Bose–Hubbard model on the lattice of corner-sharing octahedra at fixed chemical potential: moment bootstrap

Each site of the infinite lattice of corner-sharing octahedra (the anion sites of a cubic perovskite) holds any number of bosons, n = b†b. A site has 8 neighbours.
H = −Σ_⟨ij⟩ (b_i†b_j + h.c.) + 30 Σ n_i(n_i − 1) − 29 Σ n_i.
Bound e, the lowest energy per site over all particle numbers.

Bounds and proved ranges are rounded outwards (lower ends down, upper ends up). Gaps come from the rounded bounds.

For a first lower bound, dropping (b_i − b_j)†(b_i − b_j) ≥ 0 from every bond leaves 30n(n − 1) − 37n on each site. For n = 0, 1, 2, … this convex function starts 0, −37, −14, 69, so e ≥ −37.

Trial states give the upper bounds −29 from mean-field theory, which has n = 1; −29.088 from a product of clusters of 4 sites. A pair gas starts from n = 1 everywhere, with energy −29. Exciting a bond to the normalized first-order correction to its two sites costs Δ = 60, with matrix element τ = 2. Let ψ be the square root of a distribution that excites disjoint bonds with weight y² each, y = 0.033. As ψ ≥ 0 and no off-diagonal element of H is positive, other hops can be dropped, and a bond that is excited with probability w adds at most w(Δ − 2τ/y). The monomer–dimer recursion gives w ≥ 0.001071. With 4 bonds per site that adds at most −0.262, so e ≤ −29.262.

The bootstrap works with the moments of a large periodic lattice's ground state, which stays a ground state when averaged over the space group, complex conjugation and the global phase. Let 1 be a neighbour of site 0, and average over the choices. Then
e = −29⟨n⟩ + 30⟨b†²b²⟩ − 8⟨b₀†b₁⟩.
Minimizing this under constraints that the ground state obeys gives a lower bound. For any operators O, the matrix ⟨O†O′⟩ is positive (positivity), and ⟨[H, O]⟩ = 0 (stationarity). As no O can lower the energy, the matrix G(O, O′) = ½⟨O†[H, O′] + O′†[H, O]⟩ is positive too (stability). For example,
G(b, b) = 29⟨n⟩ − 60⟨b†²b²⟩ + 8⟨b₀†b₁⟩
G(b†, b†) = −29 + 91⟨n⟩ + 60⟨b†²b²⟩ − 8⟨b₀†b₁⟩
G(n, n) = 8⟨b₀†b₁⟩
G(b², b²) = −2⟨b†²b²⟩ − 120⟨b†³b³⟩ + 16⟨b₀†²b₀b₁⟩
G(b†b², b†b²) = −31⟨b†²b²⟩ − 151⟨b†³b³⟩ − 60⟨b†⁴b⁴⟩ + 16⟨b₀†²b₀b₁⟩ + 8⟨b₀†³b₀²b₁⟩
G(b†², b†²) = 4 + 728⟨n⟩ + 722⟨b†²b²⟩ + 120⟨b†³b³⟩ − 32⟨b₀†b₁⟩ − 16⟨b₀†²b₀b₁⟩
G(b, b†b²) = −31⟨b†²b²⟩ − 60⟨b†³b³⟩ + 8⟨b₀†²b₀b₁⟩

The first rung is positivity for the operators 1, b₀², b₀³, and b, b† and n on site 0 and its 8 neighbours. Later rungs add stationarity and stability, which grow with the moments in use, and these groups of operators with their adjoints (not counting any that the first rung has):
hops (16 operators): b_i†b_j, n_j on bonds at site 0
cubics (82 operators): b_i, n_i b_i, n_i b_j, b_i†b_j² on the hops' bonds
pairs (33 operators): b_i², b_i b_j there
quartics (49 operators): b_i†²b_i², b_i†²b_i b_j, n_i n_j there
integers: ⟨O†(n₀ − m)(n₀ − m − 1)O′⟩ is positive, for m = 0…3 and O of degree 2 or less
Each dual certificate is checked in interval arithmetic. Its residual is controlled by a priori bounds ⟨b†ᵏbᵏ⟩ ≤ 1.7, 1.0, 0.22, 0.092, … for k = 1, 2, …, which follow from G(bᵏ, bᵏ) ≥ 0.

Each row keeps the earlier constraints. Where there was a choice, the first column shows the gap that each candidate would leave, and the best was taken. Gaps to −29.262 are relative to the size of the best trial state's retained hopping energy, which is 0.519.
gap if added | added | moments | largest matrix | e ≥ | gap | seconds (other candidates excluded)
– | first rung | 13 | 10 | −37.409 | 1570% | 0.03
– | stationarity and stability | 23 | 10 | −37.409 | 1570% | 0.03
hops 151%, cubics 155%, pairs 1570%, quartics 824%, integers 1491% | hops | 129 | 26 | −30.047 | 151% | 0.1
cubics 68%, pairs 136%, quartics 42%, integers 151%* | quartics | 346 | 75 | −29.479 | 42% | 0.6
cubics 34%, pairs 40%, integers 38% | cubics | 990 | 75 | −29.440 | 34% | 8
pairs 34%, integers 34% | integers | 990 | 75 | −29.438 | 34% | 9
– | pairs | 990 | 75 | −29.436 | 34% | 10
The last rung has 51 stationarity equations. Its gap is 143% without stability, 68%* without quartics, 38% without hops, 38% without cubics and still 34% without any one of integers, pairs or stationarity. An asterisk means that the solver stalled short of the optimum, and the entry is the best that was certified with those constraints or some of them.

Some optimal moments of the first and last rungs follow. They are uncertified, and quantities at an optimum use their unrounded values. Extremizing a moment on the last rung, with the energy held below the best trial state's, proves a range for it. A dash marks a first-rung moment that isn't in e, or a range that wasn't calculated.
moment | first rung | last rung | proved range
⟨n⟩ | 1.117 | 0.999 | 0.988 to 1.008
⟨b†²b²⟩ | 0.130 | 0.024 | 0.008 to 0.035
⟨b₀†b₁⟩ | 1.12 | 0.15 | 0.06 to 0.18
⟨n₀n₁⟩ | – | 0.995 | –
⟨b†³b³⟩ | – | 0.0001 | –
At the last optimum, G(b, b†b²)² ≤ G(b, b) G(b†b², b†b²) reads 0.121² ≤ 28.7 × 0.500. The bounds leave open whether the density is exactly 1. In all, −29.436 ≤ e ≤ −29.262. Fitted to the last rung's moments, the operator A ≈ b₀ + 6.94n₀b₀ + 0.53 Σ_j b_j − 0.12n₀ Σ_j b_j − 2.74 Σ_j n_j b_j has ⟨A†A⟩ = 0.00091 before rounding, against 1.0 for its first term alone, so its square is a nearly tight constraint.

With stationarity, stability, hops, quartics and cubics added, at other chemical potentials:
coefficient of Σ n | e ≥ | trial state's e | ⟨n⟩
1 | −2.09 | −1.80 | 0.37 to 0.67
−14 | −14.55 | −14.26 | 0.920 to 1.006
−44 | −44.69 | −44.26 | 0.99 to 1.28
−59 | −64.89 | −63.71 | 1.31 to 1.78